A particle in a polyiamond of 40 triangles

·· ▼A ▲B ▼C ▲D ▼E ▲F ·· ·· ·· ·· ··
·· ▲G ▼H ▲I ▼J ▲K ▼L ▲M ·· ▲N ·· ··
▲O ▼P ▲Q ▼R ▲S ▼T ▲U ▼V ▲W ▼X ·· ··
▼Y ▲Z ▼a ▲b ▼c ▲d ▼e ▲f ▼g ▲h ▼i ▲j
·· ·· ·· ·· ·· ·· ▲k ▼l ▲m ▼n ·· ··

These equilateral triangles of side 1 are joined along their common edges. Bound the lowest eigenvalue λ₁ of the continuum −∇² with hard walls. How fast do the bounds converge?

Bounds are rounded outwards (lower ones down, upper ones up), and the tabulated levels μ are rounded down. Gaps and errors come from the printed numbers.

The area is 10√3, so Faber–Krahn gives λ₁ ≥ 1.048. Along the three lattice directions, chord lengths ℓ are at most (6, 5, 4) in f and g; (5, 5, 4) in T and W; (6, 4, 4) in c. Each chord costs at least π²/ℓ², |∇ψ|² is 2/3 of the three squared derivatives' sum, and no triangle, listed or not, has a smaller Σ1/ℓ² than the first, so λ₁ ≥ (2π²/3)(1/36 + 1/25 + 1/16) ≥ 0.8571.

Crouzeix–Raviart functions are linear on each triangle and match only at edge midpoints. Their lowest level μ obeys μu = 16u − 4s, where s sums u over the other edges of an edge's two triangles. By Collatz–Wielandt, the largest s/u for any positive u on the 49 inner edges bounds μ from below:

edge | u | s | s/u ≤
AB | 17 | 23 + 37 = 60 | 3.530
BC | 23 | 17 + 37 + 29 = 83 | 3.609
BH | 37 | 17 + 23 + 34 + 59 = 133 | 3.595
CD | 29 | 23 + 28 + 55 = 106 | 3.656
DE | 28 | 29 + 55 + 16 = 100 | 3.572
DJ | 55 | 29 + 28 + 71 + 72 = 200 | 3.637
EF | 16 | 28 + 30 = 58 | 3.625
FL | 30 | 16 + 59 + 35 = 110 | 3.667
GH | 34 | 37 + 27 + 59 = 123 | 3.618
GP | 27 | 34 + 21 + 42 = 97 | 3.593
HI | 59 | 37 + 34 + 71 + 74 = 216 | 3.662
IJ | 71 | 55 + 59 + 74 + 72 = 260 | 3.662
IR | 74 | 59 + 71 + 64 + 77 = 271 | 3.663
JK | 72 | 55 + 71 + 59 + 79 = 264 | 3.667
KL | 59 | 30 + 72 + 79 + 35 = 216 | 3.662
KT | 79 | 72 + 59 + 81 + 78 = 290 | 3.671
LM | 35 | 30 + 59 + 39 = 128 | 3.658
MV | 39 | 35 + 62 + 45 = 142 | 3.642
NX | 7 | 25 | 3.572
OP | 21 | 27 + 8 + 42 = 77 | 3.667
OY | 8 | 21 + 8 = 29 | 3.625
PQ | 42 | 27 + 21 + 64 + 42 = 154 | 3.667
QR | 64 | 74 + 42 + 42 + 77 = 235 | 3.672
Qa | 42 | 42 + 64 + 21 + 27 = 154 | 3.667
RS | 77 | 74 + 64 + 81 + 63 = 282 | 3.663
ST | 81 | 79 + 77 + 63 + 78 = 297 | 3.667
Sc | 63 | 77 + 81 + 35 + 38 = 231 | 3.667
TU | 78 | 79 + 81 + 62 + 63 = 285 | 3.654
UV | 62 | 39 + 78 + 63 + 45 = 225 | 3.630
Ue | 63 | 78 + 62 + 41 + 49 = 230 | 3.651
VW | 45 | 39 + 62 + 25 + 39 = 165 | 3.667
WX | 25 | 7 + 45 + 39 = 91 | 3.640
Wg | 39 | 45 + 25 + 42 + 30 = 142 | 3.642
YZ | 8 | 8 + 21 = 29 | 3.625
Za | 21 | 42 + 8 + 27 = 77 | 3.667
ab | 27 | 42 + 21 + 35 = 98 | 3.630
bc | 35 | 63 + 27 + 38 = 128 | 3.658
cd | 38 | 63 + 35 + 41 = 139 | 3.658
de | 41 | 63 + 38 + 49 = 150 | 3.659
ef | 49 | 63 + 41 + 42 + 33 = 179 | 3.654
fg | 42 | 39 + 49 + 33 + 30 = 151 | 3.596
fl | 33 | 49 + 42 + 14 + 16 = 121 | 3.667
gh | 30 | 39 + 42 + 14 + 15 = 110 | 3.667
hi | 14 | 30 + 15 + 4 = 49 | 3.500
hn | 15 | 30 + 14 + 9 = 53 | 3.534
ij | 4 | 14 | 3.500
kl | 14 | 33 + 16 = 49 | 3.500
lm | 16 | 33 + 14 + 9 = 56 | 3.500
mn | 9 | 15 + 16 = 31 | 3.445

So μ ≥ 16 − 4×235/64 = 21/16, from QR. Liu's bound 1/λ₁ ≤ 1/μ + (0.1893h)² allows for what such functions miss on triangles of side h. With h = 1 it gives λ₁ ≥ 1.253. From above, take a continuous piecewise linear ψ with these values on the lattice with h = 1/2, where dots lie on the wall:

     ·   ·   ·   ·   ·   ·   ·
       ·   2   5   7   7   5   ·
         ·   7  12  13  11   7   ·       ·
       ·   8  14  17  17  14   8   ·   ·   ·
     ·   7  13  18  20  18  14   7   ·   0   ·
   ·   5  11  16  19  19  16  12   6   2   ·
 ·   3   7  11  14  15  14  12   9   5   ·   ·   ·
   ·   3   5   7   8   8   8   7   5   3   1   0   ·
     ·   ·   ·   ·   ·   ·   ·   3   3   1   ·   ·   ·
                           ·   1   1   1   ·
                         ·   ·   ·   ·   ·

With Σψ² = 6284 and Σψψ′ = 17095 over neighbouring pairs, λ₁ ≤ 32(18852 − 17095)/(18852 + 17095) ≤ 1.565. On finer meshes, the same two methods give:

h | edges | μ | lower | upper | gap/upper | time
1/2 | 218 | 1.453278 | 1.4346 | 1.5524 | 7.6% | 20 ms
1/4 | 916 | 1.477487 | 1.47261 | 1.51188 | 2.6% | 30 ms
1/8 | 3752 | 1.48635 | 1.48511 | 1.49900 | 0.93% | 90 ms
1/16 | 15184 | 1.4897336 | 1.489423 | 1.494613 | 0.35% | 1.1 s (also bounding λ₂ to λ₅)

Given λ₂ ≥ 2.94 from the last mesh, Lehmann–Goerisch with 2921 quartic functions narrows this to 1.491991 ≤ λ₁ ≤ 1.492013.

Against λ₁ ≈ 1.492002, halving h divides the lower bound's error by 2.96, 2.81 and 2.67 in turn, and the upper bound's by 3.04, 2.84 and 2.68. The widest corners are 300°, where ψ grows as r^(3/5), so the factor should tend to 2^(6/5) = 2.30 rather than 4.